The 2pπ level of NaLi¹³⁺ at R = 0.5 bohr

An electron in ℝ³ has H = −½Δ − 11/r_A − 3/r_B in atomic units, with A and B fixed 0.5 apart. In ξ = (r_A+r_B)/0.5 and η = (r_B−r_A)/0.5, 2pπ has axial angular momentum m = 1, no node in ξ and no node in η. We enclose the 2pπ eigenvalue E.

Bounds are rounded outwards (lower ones down, upper ones up). Gaps and percentages come from the printed numbers, unless stated otherwise.

At R = 0 the level is the 2p state of charge 14, at −49/2. At large R, 2pπ becomes A's n = 2 parabolic state with n₁ = 0, n₂ = 0, at −121/8.

With E = −8p², 2r_Ar_B(H−E) splits into
X = −∂(ξ²−1)∂ + 1/(ξ²−1) + p²(ξ²−1) − 7ξ on ξ > 1 and Y = −∂(1−η²)∂ + 1/(1−η²) + p²(1−η²) − 4η on |η| < 1.
Let α be X's lowest eigenvalue, and β Y's lowest. Both grow with p, and they cancel at the p of 2pπ. So any p and λ with α ≥ λ ≥ −β prove E ≥ −8p², and the reverse inequalities prove the reverse.

For a lower bound take p = 1.6 and λ = −3.05, and put ν = 7/2p = 35/16 and x = 3.2(ξ−1). Expand in Laguerre functions, f = √x e^(−x/2) Σ cₖLₖ⁽¹⁾(x), whose squared norms go as the binomials C(k+1,1). X is the diagonal 6.4(k+1) − ν(ν−1) − 7, plus D†D with D = x d/dx + x/2 − 19/16, minus 1.6/(x+6.4). D†D is a sum of squares that link neighbouring k. The last term is −1/4 plus more squares, since f²x/(x+6.4) is the minimum of (f−d)² + xd²/6.4 over a second series d with coefficients dₖ. Dropping the squares that reach k ≥ 2 can only lower X + 3.05. It leaves a diagonal tail ≥ 12.4 and this form, exact in the proof and rounded here:
−0.3977c₀² + 12.00c₁² + (0.6875c₀ + 2c₁)² + 0.25(c₀ − d₀)² + 0.5(c₁ − d₁)² + 0.07813(d₀ − d₁)².
Gaussian elimination, here and below on the exact form, gives the pivots 0.328 (d₀), 0.135 (c₀), 0.533 (d₁), 2.43 (c₁). Each negative one counts an eigenvalue under λ, and with no negative pivot, α ≥ −3.05.

On series Σ (2l+1)uₗPₗ⁽¹⁾(η) of associated Legendre functions, Y − 3.05 has the form Σ C(l+1,2)[(2l+1)(l²+l−7.05)uₗ² + 4(l+2)(uₗ−uₗ₊₁)² + 2.56(l+2)(l+3)(uₗ−uₗ₊₂)²/(2l+3)]. Dropping the squares that reach l ≥ 5 leaves a tail ≥ 22.95 and this symmetric 4×4 band matrix:
l | diagonal | to l+1 | to l+2 | pivot
1 | 2.994 | −12 | −6.144 | 2.99
2 | 66.19 | −48 | −21.94 | 18.1
3 | 382.0 | −120 | – | 78.0
4 | 1307 | – | – | 726
With no negative pivot, β ≥ 3.05 and E ≥ −8(1.6)² ≥ −20.48.

For an upper bound keep every square, but set the coefficients with k ≥ 2 or l ≥ 5 to zero, which can only raise α and β. At p = 1.59, λ = −3.1 and ν = 350/159, X + 3.1 gives
−0.4343c₀² + 11.85c₁² + (0.7013c₀ + 2c₁)² + 2(−0.2987c₁)² + 0.25(c₀ − d₀)² + 0.5(c₁ − d₁)² + 0.07862(d₀ − d₁)² + 0.2358d₁²,
which is about −0.087 at (d₀, c₀, d₁, c₁) = (8, 11, 0, −1), so α < −3.1. Y − 3.1 gives Σ C(l+1,2)[(2l+1)(l²+l−7.1)uₗ² + 4(l+2)(uₗ−uₗ₊₁)² + 2.5281(l+2)(l+3)(uₗ−uₗ₊₂)²/(2l+3)], which is about −1.6 at (u₁, u₂, u₃, u₄) = (28, 6, 1, 0). So β < 3.1 and E < −20.22.

Keeping N Laguerre and L Legendre terms, and tuning p, gives these bounds on E. The spreads are the distances between the two bounds on α, and on β, at the true p.
N | L | α spread | β spread | lower | upper | gap/(−E) | time
0 | 0 | – | – | −48.6 | none | – | 6 ms
2 | 2 | 0.001 | 3 | −31.5 | −19.8 | 58% | 7 ms
2 | 4 | 0.001 | 0.03 | −20.352 | −20.270 | 0.40% | 6 ms
2 | 6 | 0.001 | 3×10⁻⁵ | −20.2767 | −20.2727 | 0.020% | 6 ms
3 | 6 | 4×10⁻⁵ | 3×10⁻⁵ | −20.27395 | −20.27376 | 0.00094% | 7 ms
4 | 8 | 2×10⁻⁶ | 6×10⁻⁹ | −20.2738043 | −20.2737988 | 2.7×10⁻⁵% | 7 ms
5 | 8 | 2×10⁻⁷ | 6×10⁻⁹ | −20.27380094 | −20.27380049 | 2.2×10⁻⁶% | 7 ms
The first row, with no squares, solves 4p + 3.5/p − 12.25/p² = 9.25. With long cuts but one whole group of squares omitted, the bound is −29.7 without 4(1−η) (46% too low), −27.9 without p²(1−η²) (38% too low), −21.18 without D†D (4.5% too low) and −20.45 without the differences of the dₖ (0.87% too low).

Uncertified, the eigenfunctions of X and Y for 2pπ have ⟨ξ⟩ = 1.740, ⟨ξ²⟩ = 3.288, ⟨η⟩ = 0.401 and ⟨η²⟩ = 0.304. So ⟨1/r_A⟩ = 4(1.740 + 0.401)/(3.288 − 0.304) = 2.87, ⟨1/r_B⟩ = 4(1.740 − 0.401)/(3.288 − 0.304) = 1.79. Their unrounded values give ⟨−½Δ⟩ = 16.7 and, by the virial theorem, dE/dR = 7.2.

Changing the number of η nodes from 0, cuts that reach a gap of 0.01% before rounding give:
level | ξ, η nodes | p | N | L | E
2pπ | 0, 0 | 1.6 | 3 | 6 | [−20.274, −20.273]
3dπ | 0, 1 | 1.2 | 3 | 6 | [−11.008, −11.006]
4fπ | 0, 2 | 0.88 | 4 | 6 | [−6.2428, −6.2425]
5gπ | 0, 3 | 0.70 | 5 | 7 | [−3.9523, −3.9522]
6hπ | 0, 4 | 0.58 | 5 | 8 | [−2.7329, −2.7326]